A renormalized lower bound for the spin-½ XX chain with a three-spin term

Each site n ∈ ℤ has a spin Sₙ of length ½ (ħ = 1), and

H = Σₙ [SˣₙSˣₙ₊₁ + SʸₙSʸₙ₊₁ + 0.5 (SˣₙSᶻₙ₊₁Sˣₙ₊₂ + SʸₙSᶻₙ₊₁Sʸₙ₊₂)].

Bound the ground-state energy per site, e, by consistent marginals that a matrix-product tensor compresses.

Bounds are rounded outwards (lower ones down, upper ones up). Gaps come from the printed numbers.

Turning every second spin by π about z makes the summand −SˣₙSˣₙ₊₁ − SʸₙSʸₙ₊₁ + 0.5 (SˣₙSᶻₙ₊₁Sˣₙ₊₂ + SʸₙSᶻₙ₊₁Sʸₙ₊₂), and all below is in that frame. Take the matrix-product state with A(↑) = [[−5, −3], [3, −1]] and A(↓) = [[6, −3], [3, 2]]. On the entries 11, 12, 22 of a symmetric M, its transfer map M → ΣAMAᵀ is [[61, −6, 18], [3, −1, −3], [18, 6, 5]], with leading eigenvalue 66.16. Contracting with the left and right fixed points [[0.771, −0.024], [−0.024, 0.229]] and [[0.771, 0.024], [0.024, 0.229]] (shown rounded) gives ⟨SˣₙSˣₙ₊₁⟩ = 0.17313, ⟨SʸₙSʸₙ₊₁⟩ = 0.13475, ⟨SˣₙSᶻₙ₊₁Sˣₙ₊₂⟩ = −0.01672 and ⟨SʸₙSᶻₙ₊₁Sʸₙ₊₂⟩ = −0.00713, so e ≤ −0.3198. Bond dimension χ = 48 gives e ≤ −0.3275. The best product state found has −0.2538, which puts the correlation energy at about 0.0737. Gaps to −0.3275, in brackets below, are fractions of that.

Minimizing the energy over density matrices of a window whose left and right marginals agree gives e ≥ −0.417 on 3 sites (121%), −0.358 on 4 (41%), −0.355 on 5 (37%), −0.341 on 6 (18%), −0.341 on 7 (18%) and −0.3357 on 8 (11%), the last in 8 s.

Beyond six sites, keep only ω = (1⊗W⊗1)ρ(1⊗W⊗1)ᵀ, of side 4χ², where W sends the inner spins to the product of their matrices: ↑↑ → [[16, 18], [−18, −8]], ↑↓ → [[−39, 9], [15, −11]], ↓↑ → [[−39, −15], [−9, −11]], ↓↓ → [[27, −24], [24, −5]], and so on. If R and L multiply in one more spin's matrix on the right and on the left, the next length's ω′ ⪰ 0 has tr_right ω′ = (1⊗R)ω(1⊗R)ᵀ and tr_left ω′ = (L⊗1)ω(L⊗1)ᵀ. The state is also averaged over the rotation by π about z, which the six-site ρ must respect. The true state meets all these conditions whatever the tensor, so each entry below is a lower bound on e. A column ends when it stalls, closes the gap or reaches a preset length.

sites | side of ρ | the tensor above | a χ = 3 tensor with energy −0.3253 | a χ = 4 tensor with energy −0.3266
8 | 256 | −0.3359 (11%), 0.09 s | −0.3357 (11%), 0.3 s | −0.3357 (11%), 2 s
12 | 4096 | −0.3336 (8.3%), 0.2 s | −0.3320 (6.1%), 0.7 s | −0.3319 (6.0%), 9 s
16 | 65536 | −0.33291 (7.3%), 0.2 s | −0.3304 (3.9%), 1 s | −0.3300 (3.4%), 15 s
24 | 2²⁴ | −0.3328 (7.2%), 0.3 s | −0.32961 (2.9%), 3 s | −0.3289 (1.9%), 29 s
32 | 2³² | −0.3328 (7.2%), 0.5 s | −0.3295 (2.7%), 4 s | not run

Compression leaves a gap of 0.0014 at best in this table, 5.9 times smaller than the 0.0082 of eight full sites. A random χ = 2 tensor gives −0.338 (14%) on 12 sites. Altogether −0.3289 ≤ e ≤ −0.3275. The lower bound comes from the table's entry for 24 sites and χ = 4, and the upper from the state with χ = 48, by separate certificates that are not printed.

uncertified mean, in the turned frame | optimum on 24 sites, χ = 4 | a trial state of large χ
SˣₙSˣₙ₊₁ | 0.1554 | 0.1556
SʸₙSʸₙ₊₁ | 0.1553 | 0.1545
SˣₙSᶻₙ₊₁Sˣₙ₊₂ | −0.0182 | −0.0176
SʸₙSᶻₙ₊₁Sʸₙ₊₂ | −0.0180 | −0.0173